Quenched free energy of a disordered antiferromagnetic Ising chain in a field

Ising spins ± sit on an infinite chain. A step adds a spin, with weight x if it differs from the last one, times u if it is +. Steps are independently of type A with x = 4, B with x = 6 or C with x = 3, equally likely, and u = 2 throughout. Bound γ = lim ⟨ln Z⟩/N = −βf per step.

Bounds are rounded outwards (lower ones down, upper ones up), as are the least and greatest ratios below. Gaps come from the printed numbers.

The state is the last spin, + or −. From the old state (row) to the new (column), the transfer matrices are A = [2 4; 8 1], B = [2 6; 12 1] and C = [2 3; 6 1].

By Jensen, averaging Z itself bounds γ from above: (1/3)A + (1/3)B + (1/3)C = [6 13; 26 3]/3 has the characteristic polynomial 9λ² − 27λ − 320 and top eigenvalue (9 + √1361)/6 ≈ 7.6486, so γ ≤ 2.0346. Multiplying each type's matrix by some c > 0 only adds ⟨ln c⟩ to γ, but can improve this annealed bound (Morita). Annealing shifts the types' frequencies to 0.313, 0.436 and 0.251, and c = (4, 3, 5) counters that. It gives [24 49; 98 12]/3, with eigenvalue (18 + √4838)/3 ≈ 29.1852, and subtracting (1/3) ln 4 + (1/3) ln 3 + (1/3) ln 5 leaves γ ≤ 2.0089. Such weights on runs of 2 and 3 steps give 2.00870 and 2.00870. From below, ln Z is convex in the entries' logarithms, so each entry may be replaced by its geometric mean: [2 4.160168; 8.320335 1] has eigenvalue 7.40457, and γ ≥ 2.0020.

End the product of matrices with the column e = (3, 4), which doesn't change γ. A step M after the k steps W multiplies Z by a weighted mean of the ratios of WMe's components to We's, whatever came earlier. So the mean logarithms of the least and greatest ratio bound γ.
k = 0: Ae = (22, 28): 7 to 22/3; Be = (30, 40): 10; Ce = (18, 22): 11/2 to 6. So (1/3) ln 7 + (1/3) ln 10 + (1/3) ln(11/2) ≤ γ ≤ (1/3) ln(22/3) + (1/3) ln 10 + (1/3) ln 6, or 1.984 ≤ γ ≤ 2.029.
k = 1: AAe = (156, 204): 78/11 to 51/7; ABe = (220, 280): 10; ACe = (124, 166): 62/11 to 83/14; BAe = (212, 292): 106/15 to 73/10; BBe = (300, 400): 10; BCe = (168, 238): 28/5 to 119/20; CAe = (128, 160): 64/9 to 80/11; CBe = (180, 220): 10; CCe = (102, 130): 17/3 to 65/11. So 1.996 ≤ γ ≤ 2.023.
k = 2: AAAe = (1128, 1452): 121/17 to 94/13; AABe = (1560, 2040): 10; AACe = (912, 1158): 193/34 to 76/13; ABAe = (1592, 1988): 71/10 to 398/55; ABBe = (2200, 2800): 10; ABCe = (1288, 1582): 113/20 to 322/55; ACAe = (896, 1184): 592/83 to 224/31; ACBe = (1240, 1660): 10; ACCe = (724, 946): 473/83 to 181/31; BAAe = (1536, 2076): 519/73 to 384/53; BABe = (2120, 2920): 10; BACe = (1244, 1654): 827/146 to 311/53; BBAe = (2176, 2836): 709/100 to 544/75; BBBe = (3000, 4000): 10; BBCe = (1764, 2254): 5.635 to 147/25; BCAe = (1216, 1696): 848/119 to 152/21; BCBe = (1680, 2380): 10; BCCe = (984, 1354): 677/119 to 41/7; CAAe = (924, 1140): 57/8 to 231/32; CABe = (1280, 1600): 10; CACe = (746, 910): 91/16 to 373/64; CBAe = (1300, 1564): 391/55 to 65/9; CBBe = (1800, 2200): 10; CBCe = (1050, 1246): 623/110 to 35/6; CCAe = (736, 928): 464/65 to 368/51; CCBe = (1020, 1300): 10; CCCe = (594, 742): 371/65 to 99/17. The unrounded ratios give 2.000 ≤ γ ≤ 2.016.

Gaps are relative to the plain annealed bound's excess over the last row's midpoint, 0.0259.
k | sequences | γ ≥ | γ ≤ | gap | time
2 | 27 | 2.000 | 2.016 | 62% | <0.01 s
3 | 81 | 2.0045 | 2.0136 | 35% | <0.01 s
4 | 243 | 2.0058 | 2.0112 | 21% | <0.01 s
5 | 729 | 2.0072 | 2.0104 | 12% | <0.01 s
6 | 2,187 | 2.0076 | 2.0096 | 7.7% | 0.01 s
7 | 6,561 | 2.0081 | 2.0093 | 4.6% | 0.04 s
8 | 19,683 | 2.00834 | 2.00899 | 2.5% | 0.1 s
10 | 177,147 | 2.00857 | 2.00880 | 0.89% | 1 s

The periodic chain ABC = [200 172; 350 133] grows at 2.00873 per step, above γ. Long pure stretches, with eigenvalues (3 + √129)/2, 10 and (3 + √73)/2, give 2.0089, above γ.